Lehmann's bounds on three ¹A₁g levels of H₆⁴⁺ (regular octahedron, R = 3 bohr)

Two electrons move in the continuum around fixed nuclei: H(1) and H(2) are the poles of a regular octahedron with every edge R, and H(3), H(4), H(5) and H(6) go round its equator, where R = 3. In atomic units Ĥ = h₁ + h₂ + 1/r₁₂, with h = −∇²/2 − 1/r_H(1) − 1/r_H(2) − 1/r_H(3) − 1/r_H(4) − 1/r_H(5) − 1/r_H(6). Energies omit the nuclear repulsion, 12·1/3 + 3·1/4.243 ≈ 4.707. The point group is Oh, with H(1) at (0, 2.12, 0) and the others placed by symmetry. In the sector ¹A₁g (totally symmetric), the levels are E₀ ≤ E₁ ≤ …, with each multiplet counted once. Enclose the lowest few together.

Energy bounds are rounded outwards (lower ones and ρ down, upper ones up), and certified gaps are rounded up. Heights above E₀ and their percentages come from the printed bounds.

The states of h below −0.91 are counted by the eigenvalues above 1 of its Birman–Schwinger kernel. Expanding that in 1224 Sturmians, with a bound on the rest, shows that eigenvalue number 24 is at most 0.96, so there are only 23: 3×a₁g + 3×t₁u + 2×eg + t₂g + t₂u + a₂u. Gaussian orbitals |i⟩ approximate those, and t₂g + t₁u more allow for correlation. Bounds on their residuals prove h ≥ Σ eᵢ|i⟩⟨i| − 0.91(1 − P), where P projects on all 29. These are the main ones used below, with their radius about the centre of charge and their e:

orbital | √⟨r²⟩ | e
1a₁g | 1.92 | −2.4279
1t₁u | 2.31 | −2.0448
1eg | 2.55 | −1.7753
2a₁g | 2.97 | −1.4532
2t₁u | 3.5 | −1.1531
3t₁u | 3.8 | −1.1216
3a₁g | 4.7 | −0.9522

Without repulsion a configuration has its bare energy, the sum of its e. A state with an electron outside P is only known to lie above −2.4279 − 0.91 = −3.3379, a ceiling on every bound from these orbitals. Bazley's projection restores part of the repulsion: by Cauchy–Schwarz, 1/r₁₂ is at least the operator that is (Q r₁₂ Q)⁻¹ on a set Q of configurations and 0 elsewhere, so that replacement lowers every level.

Alone in Q, a configuration is lifted by 1/⟨r₁₂⟩, which is less than its true ⟨1/r₁₂⟩, while the others stay at their bare energies. The lowest few are:

sector | configuration | bare | ⟨r₁₂⟩ | bare + 1/⟨r₁₂⟩ | ⟨1/r₁₂⟩
¹A₁g | (1a₁g)² | −2.4279 − 2.4279 = −4.8558 | 2.508 | −4.46 | 0.503
¹A₁g | (1t₁u)² | −2.0448 − 2.0448 = −4.0896 | 2.886 | −3.74 | 0.529
¹A₁g | 1a₁g 2a₁g | −2.4279 − 1.4532 = −3.8811 | 3.153 | −3.56 | 0.461
¹A₁g | (1eg)² | −1.7753 − 1.7753 = −3.5506 | 3.247 | −3.24 | 0.470
¹A₁g | 1a₁g 3a₁g | −2.4279 − 0.9522 = −3.3801 | 4.680 | −3.17 | 0.298
¹A₁g | 1t₁u 2t₁u | −2.0448 − 1.1531 = −3.1979 | 3.779 | −2.93 | 0.387
¹A₁g | 1t₁u 3t₁u | −2.0448 − 1.1216 = −3.1664 | 3.922 | −2.91 | 0.397

That projection supplies a ρ ≤ Eₙ. Take the lowest n Ritz functions ψ of K correlated Gaussians, with upper bounds λ and residuals r = (Ĥ − λ)ψ. If their matrix of (Ĥ − x)(Ĥ − ρ) has k negative eigenvalues, then at least k levels lie between x and ρ, so Eₙ₋ₖ > x. That is Lehmann's bound. Even with half its kinetic energy, h is certified to stay above −3.2. So with T the electrons' kinetic energy and any s > 0, Ĥ + c ≥ (T + s)/2 for c = 6.4 + s/2. Dividing the product by Ĥ + c gives a weighted bound, in which (ρ + c)μ takes the place of ‖r‖² when x is near λ, for a certified μ ≥ 2⟨r|(T + s)⁻¹|r⟩. For comparison, "one by one" estimates the gap from applying that to single functions from the top down, each taking as its ρ the better of the result for the level above and Bazley's bound on it.

¹A₁g has 3·4/2 (a₁g⊗a₁g) + 4·5/2 (t₁u⊗t₁u) + 2·3/2 (eg⊗eg) + 2·3/2 (t₂g⊗t₂g) + 1·2/2 (t₂u⊗t₂u) + 1·2/2 (a₂u⊗a₂u) = 24 configurations. With Q made from the lowest orbitals:

orbitals | size of Q | E₀ ≥ | E₁ ≥ | E₂ ≥ | E₃ ≥
1 | 1 | −4.4571 | −4.0896 | −3.8811 | −3.5506
4 | 2 | −4.4411 | −3.8811 | −3.6974 | −3.5506
6 | 3 | −4.4395 | −3.8811 | −3.6854 | −3.3801
7 | 5 | −4.4268 | −3.6859 | −3.5246 | −3.3801
13 | 8 | −4.4262 | −3.6780 | −3.5226 | −3.3801
23 | 18 | −4.4221 | −3.6668 | −3.5081 | ceiling
26 | 20 | −4.4215 | −3.6630 | −3.5081 | ceiling
29 | 24 | −4.4205 | −3.6613 | −3.5072 | ceiling

Take n = 3, ρ = −3.338, s = 1 and c = 6.9. In brackets is each Ritz value's gap to its weighted lower bound, with both rounded outwards:

K | λ₀ | λ₁ | λ₂ | seconds
3 | −4.355 (0.870) | −3.557 (1.349) | −3.433 (1.211) | 0.4
6 | −4.390 (0.149) | −3.612 (0.636) | −3.465 (0.718) | 1.6
12 | −4.407 (0.037) | −3.629 (0.247) | −3.481 (0.225) | 4.2
24 | −4.4113 (0.0055) | −3.638 (0.042) | −3.484 (0.058) | 13
48 | −4.41193 (0.00071) | −3.6399 (0.0046) | −3.4859 (0.0084) | 53
96 | −4.411997 (0.000082) | −3.64003 (0.00061) | −3.4860 (0.0011) | 210

At K = 96, the certified gaps compare with the estimates from the matrix's diagonal alone:

level | ‖r‖²/(ρ − λ) | unweighted gap | μ(ρ + c)/(ρ − λ) | weighted gap | one by one
E₀ | 0.0325/1.073997 ≈ 0.030 | 0.031 | 2.43×10⁻⁵·3.562/1.073997 ≈ 8.1×10⁻⁵ | 0.000082 | 0.00010
E₁ | 0.0480/0.30203 ≈ 0.16 | 0.17 | 5.08×10⁻⁵·3.562/0.30203 ≈ 0.00060 | 0.00061 | 0.0011
E₂ | 0.0189/0.1480 ≈ 0.13 | 0.13 | 4.22×10⁻⁵·3.562/0.1480 ≈ 0.0010 | 0.0011 | 0.0010

level | leading configurations (uncertified) | best enclosure | height above E₀
E₀ | (1a₁g)² 94% | [−4.412079, −4.411997] | —
E₁ | (1t₁u)² 83%, (1eg)² 10% | [−3.64064, −3.64003] | [0.771357, 0.772049] (±0.045%)
E₂ | 1a₁g 2a₁g 86%, 1a₁g 3a₁g 8% | [−3.4871, −3.4860] | [0.924897, 0.926079] (±0.064%)